Ground-state phase diagram of the 4-state Potts model on the ruby lattice

The infinite ruby lattice has sites (−1,−1), (2,−1), (1,1), (3,1), (−1,2), (1,3), repeated with periods (5,0) and (0,5), with metric R² = x² + xy + y². Each site has one of 4 colours s, and H = Σ J δ(sᵢ, sⱼ), counting each pair once, with couplings labelled by symmetry class.

class | R² | example | pairs per site
1 | 3 | (2,−1) to (1,1) | 1
2 | 4 | (1,1) to (3,1) | 1
6 | 13 | (1,1) to (4,2) | 2

Bound the ground-state energy per site, E₀, for all real J₁, J₂ and J₆.

With spatial averages P = ⟨δ(sᵢ, sⱼ)⟩, the energy per site is E = J₁P₁ + J₂P₂ + 2J₆P₆. An inequality that holds in every state of a small cluster can be averaged over all the cluster's symmetry images. That makes it a linear constraint on these moments in any configuration, periodic or not. Below, a, b, c, … are the values on a cluster's sites, in order, and brackets give the classes of their pairs.

On the triangle a (1,1), b (3,1), c (−1,2) [ac in class 1; ab in 2; bc in 6], weights −1, 1, 1 give ⟨Σ N²⟩ = 3 − 2P₁ − 2P₂ + 2P₆ ≥ 1, or L₁ = 1 − P₁ − P₂ + P₆ ≥ 0. Here N is the total weight of the sites of one colour, and 4 integers with a given sum have the least Σ N² when as equal as possible.
On the sites of L₁, weights 1, 1, −1 give ⟨Σ N²⟩ = 3 − 2P₁ + 2P₂ − 2P₆ ≥ 1, or L₂ = 1 − P₁ + P₂ − P₆ ≥ 0.
On the triangle a (1,1), b (4,2), c (2,4) [bc in 2; ab, ac in 6], weights −1, 1, 1 give ⟨Σ N²⟩ = 3 + 2P₂ − 4P₆ ≥ 1, or L₃ = 1 + P₂ − 2P₆ ≥ 0.
On the sites of L₁, weights 1, −1, 1 give ⟨Σ N²⟩ = 3 + 2P₁ − 2P₂ − 2P₆ ≥ 1, or L₄ = 1 + P₁ − P₂ − P₆ ≥ 0.

These, with the obvious P₁ ≥ 0, P₂ ≥ 0 and P₆ ≥ 0, enclose a polytope with 7 vertices. As E is linear, its least value at a vertex bounds E₀ from below.

vertex | k with Lₖ = 0 | P₁ | P₂ | P₆ | E
I | 1, 2, 3, 4 | 1 | 1 | 1 | J₁ + J₂ + 2J₆
II | 2, 3 | 1/2 | 0 | 1/2 | (J₁ + 2J₆)/2
III | 1, 4 | 0 | 1 | 0 | J₂
IV | – | 0 | 0 | 0 | 0
V | 3, 4 | 0 | 1/3 | 2/3 | (J₂ + 4J₆)/3
VI | 3 | 0 | 0 | 1/2 | J₆
VII | 1, 2 | 1 | 0 | 0 | J₁

Periodic structures realize these:
I: colour 1 everywhere.
II: colour 1 at (−1,−1), (3,1); colour 2 at (1,1), (−1,2); otherwise colour 3, with periods (5,0), (0,5) (6-site cell).
III: colour 1 where x ≡ 2, 4 mod 5; otherwise colour 2 (6-site cell).
IV: colour 1 at (−1,2); colour 2 at (1,3); colour 3 at (−1,−1), (1,1); otherwise colour 4, with periods (5,0), (0,5) (6-site cell).
V: colour 1 where y ≡ 1, 4, 7, 8 mod 10; otherwise colour 2 (12-site cell).
VI: colour 1 at (−1,−1), (1,1), (2,4), (3,6); colour 2 at (2,−1), (−1,2), (1,3), (1,6); otherwise colour 3, with periods (5,0), (−5,10) (12-site cell).
VII: colour 1 where x − y ≡ 0 mod 3; colour 2 for 1; otherwise colour 3 (18-site cell).

As all 7 are realized, the bound is always exact. A realized vertex is a ground state wherever no adjacent vertex (in brackets) is lower:
I: J₁ + 2J₂ + 2J₆ ≤ 0 (II), J₁ + 2J₆ ≤ 0 (III), 3J₁ + 2J₂ + 2J₆ ≤ 0 (V), J₂ + 2J₆ ≤ 0 (VII).
II: J₁ + 2J₂ + 2J₆ ≥ 0 (I), J₁ ≤ 0 (VI), J₁ ≥ 2J₆ (VII).
III: J₁ + 2J₆ ≥ 0 (I), J₂ ≤ 0 (IV), 2J₆ ≥ J₂ (V), J₁ ≥ J₂ (VII).
IV: J₂ ≥ 0 (III), J₆ ≥ 0 (VI), J₁ ≥ 0 (VII).
V: 3J₁ + 2J₂ + 2J₆ ≥ 0 (I), J₂ ≥ 2J₆ (III), J₂ + J₆ ≤ 0 (VI).
VI: J₁ ≥ 0 (II), J₆ ≤ 0 (IV), J₂ + J₆ ≥ 0 (V).
VII: J₂ + 2J₆ ≥ 0 (I), 2J₆ ≥ J₁ (II), J₂ ≥ J₁ (III), J₁ ≤ 0 (IV).

The last table starts from the box in which each moment has its own range, and admits the Lₖ by cluster size. It counts the region's vertices and those that a structure realizes. The searches whose results were kept took under 0.01 s, with candidate clusters and inequalities already listed.

inequalities | vertices | realized | relative volume
none | 8 | 4 | 2.32
up to 3 sites | 7 | 7 | 1.00